The hyperfine ground state of a copper complex with 9 nuclei

A spin 1/2, S₁, has H = Σ A S₁·I (model values, MHz) with 4 × ³⁵Cl (I = 3/2, A = 15), 4 × ¹⁴N (I = 1, A = 1) and 1 × ⁶³Cu (I = 3/2, A = −24). Bound the lowest energy E₀.

Bounds are rounded outwards (lower ones down, upper ones up), term by term in the sums for δ. Errors come from the printed bounds.

E₀ is at least the sum of the minima of H's parts, and for spins a ≤ b a dot product lies between −a(b+1) and ab. Nucleus by nucleus, E₀ ≥ −4×15×(1/2)×(3/2 + 1) − 4×1×(1/2)×(1 + 1) − 24×(1/2)×(3/2) = −97.

Call the groups' total spins S₂ to S₄. A star of bonds has no sign problem, so by Perron–Frobenius the ground state has each at its largest size, K = 4×3/2 = 6 for S₂, 4×1 = 4 for S₃ and 3/2 for S₄. Lieb–Mattis gives its total spin, S = |6 + 4 − 3/2 − 1/2| = 8. The collinear state gives E₀ ≤ −(1/2)×(15×6 + 1×4 + 24×3/2) = −65, and group by group E₀ ≥ −15×(1/2)×(6 + 1) − 1×(1/2)×(4 + 1) − 24×(1/2)×(3/2) = −73.

Slice the couplings into nested layers, each with one coupling to a sum of spins S(…):
  14 S₁·S₂ ≥ −14×(1/2)×(6 + 1) = −49
  S₁·S(2,3) ≥ −1×(1/2)×(10 + 1) = −5.5
  −24 S₁·S₄ ≥ −24×(1/2)×(3/2) = −18
So E₀ ≥ −72.5.

The negative couplings give at least −18, and the positive ones can be treated better. For spin 1/2 and A > 0 the ground state has every group up and the central spin down, mixed with single flip-flops. Its energy is −ΣAK/2 − δ, where the secular equation reads δ = Σ A²K/(2ΣAK + 2δ − A). Here 2ΣAK = 188 and A²K = 15²×6 = 1350, 1²×4 = 4. The right side falls with δ, so upper and lower bounds alternate, starting from half the largest A:
  δ ≤ 7.5 gives δ ≥ 1350/188 + 4/202 ≥ 7.18 + 0.019 = 7.199
  δ ≥ 7.199 gives δ ≤ 1350/187.398 + 4/201.398 ≤ 7.204 + 0.02 = 7.224
So E₀ ≥ −18 − (188/4 + 7.224) = −72.224.

From above, couple spins of sizes a and b to c (a ⊗ b → c), step by step. In a coupled state Sᵢ acts as gᵢS(X) (projection theorem), with g = 1 at first. Joining X to Y adds the energy G times the product S(X)·S(Y), where G = Σ A gᵢgⱼ over the bonds between them:
  Align S(1,4) to 2: g = 1/4 for spin 1/2 and 3/4 for spin 3/2, inner bonds −24×0.75 = −18.
  S(1,4) with S₂, 2 ⊗ 6 → 4: product (20 − 6 − 42)/2 = −14, G = 15×(1/4) = 3.75, energy −52.5; g scales by (6 − 14)/20 = −2/5 and 7/5.
  S(1,2,4) with S₃, 4 ⊗ 4 → 8: product (72 − 20 − 20)/2 = 16, G = 1×(−1/10) = −0.1, energy −1.6.
So E₀ ≤ −18 − 52.5 − 1.6 = −72.1, with S = 8.

Diagonalizing 24 states certifies −72.157 ≤ E₀ ≤ −72.156 MHz. Measured from the upper end, and relative to the 7.156 that it gains below the collinear state, the errors are 347% for nuclei, 12% for groups, 4.8% for layers, 0.95% for δ and 0.78% for the coupled state. At total Sᶻ = 8, ⟨Sᶻ⟩ ≈ −0.412 for S₁, 5.660 for S₂, 3.997 for S₃ and −1.246 for S₄, which add up to it apart from rounding.